Exactly solvable pieces for the mixed-spin (1, 1/2) Heisenberg model on a partly bond-decorated hyperhoneycomb lattice, J = (1, 1)

Spins 1 (A sites) and 1/2 (B sites) sit on the infinite hyperhoneycomb lattice with an extra site on each bond of one kind. Its 3D cell has eight sites (A1 to A4, B1 to B4), and B4(0,1,0) is B4 shifted by (0,1,0) cells. Each cell's ten bonds form two symmetry classes:
class 1, J₁ = 1: A1–A3, A2–A4 (original bonds, making dimers)
class 2, J₂ = 1: A1–B1, A1–B4(0,1,0), A2–B1, A2–B4, A3–B2, A3–B3(0,0,1), A4–B2(1,0,−1), A4–B3 (making chains)
H = Σ J Sᵢ·Sⱼ counts each bond once, with ħ = 1. Bound the ground-state energy per site, e.

Decimal bounds are rounded outwards (lower ones down, upper ones up). Gaps and percentages come from the printed numbers.

Let cₖ be the mean of ⟨S·S⟩ over class k. The classes have 1/4 and 1 bonds per site, so e = (1/4)c₁ + c₂. An operator inequality on a small piece, averaged over its symmetry copies, constrains c₁ and c₂ in any state. Minimizing e under such constraints gives a lower bound. A piece's sites are numbered as listed, and a sum of spins shares its letter with its quantum number.

Single bonds allow −2 ≤ c₁ ≤ 1 for spins 1 and 1 and −1 ≤ c₂ ≤ 1/2 for spins 1/2 and 1, so e ≥ −3/2, with the optimum c = (−2, −1).

Stars.
(a) On the two-arm star {B1, A1, A2}, K = S₂+S₃ and T = S₁+K give S₁·K = (1/2)T(T+1) − (1/2)K(K+1) − 3/8, with minimum −3/2 at (K, T) = (2, 3/2) (next −1 at (1, 1/2), then 0 at (0, 1/2)). Its two bonds of class 2 give 2c₂ ≥ −3/2, which the last optimum's −2 violates.
(b) On the three-arm star {A1, B1, B4(0,1,0), A3}, K = S₂+S₃+S₄ and T = S₁+K give S₁·K = (1/2)T(T+1) − (1/2)K(K+1) − 1, with minimum −3 at (K, T) = (2, 1) (next −2 at (1, 0), then −1 at (1, 1) and (2, 2)). Its bonds 1–4 (class 1) and 1–2, 1–3 (class 2) give c₁ + 2c₂ ≥ −3, which the last optimum's −4 violates.
By (a) and (b), e = (1/4)(2c₂) + (1/4)(c₁ + 2c₂) ≥ −3/8 − 3/4 = −9/8, now at c = (−3/2, −3/4).

Trial states give upper bounds.
Put A3, A4, B1 and B4 down and A1, A2, B2 and B3 up in every cell. Then 2 of 2 and 8 of 8 bonds are antiparallel, so c = (−1, −1/2) and e ≤ −3/4 = −0.75.
On each antiparallel bond, with i up and j down, now apply exp(−2iθ SˣᵢSʸⱼ), and write s = sin θ, u = cos θ. These gates commute, and a partner of spin S shortens a site's mean spin by u^(2S). Summing 2S over a site's partners gives m = 4. With g = uᵐ⁻¹, a gated bond's ⟨S·S⟩ is multiplied by gᵢgⱼ + s(gᵢ + gⱼ):
  c₁ = −u⁶ − 2su³
  c₂ = −(1/2)u⁶ − su³
At s = 0.27, c ≈ (−1.2789, −0.6394) and e ≤ −0.9591.
Or isolate the bond {A1, A3} and the two-arm stars {A2, B1, B4} and {A4, B3, B2(1,0,−1)}, repeated in every cell. Rotation-averaged ground states make all other bonds vanish. On {A2, B1, B4}, K = S₂+S₃ and T = S₁+K give S₁·K = (1/2)T(T+1) − (1/2)K(K+1) − 1, with minimum −2 at (K, T) = (1, 0). So e ≤ (−2 − 2 × 2)/8 = −3/4 = −0.75.

Each row keeps the pieces above it, except in the last column. Gaps run from the exact fractions above to the −0.9591 of the gated state, relative to its magnitude.
pieces added | inequalities kept for these pieces (the strongest for each left side) | e ≥ | gap | e ≥ from these and single bonds
single bonds | 4 | −1.5000 | 56% | −1.5000
stars | 3 | −1.1250 | 17% | −1.1250
Of the inequalities kept in all rows together, one isn't printed above, as no bound in the table needs it.

So −1.1250 ≤ e ≤ −0.9591. The gated state leaves slack 0.2212 in (a) and 0.4423 in (b). Multiplied by 1/4 and 1/4, that is 33% and 67% of the gap of 0.1659. With e ≤ −0.9591, the inequalities above force c₁ ≤ −0.836; −0.750 ≤ c₂ ≤ −0.459.

Varying J₂ alone needs no new inequality. The bound is then a broken line:
J₂ | optimal c | e ≥
0 to 1/2 | (−2, −1/2) | −1/2 − (1/2)J₂
1/2 to 2 | (−3/2, −3/4) | −3/8 − (3/4)J₂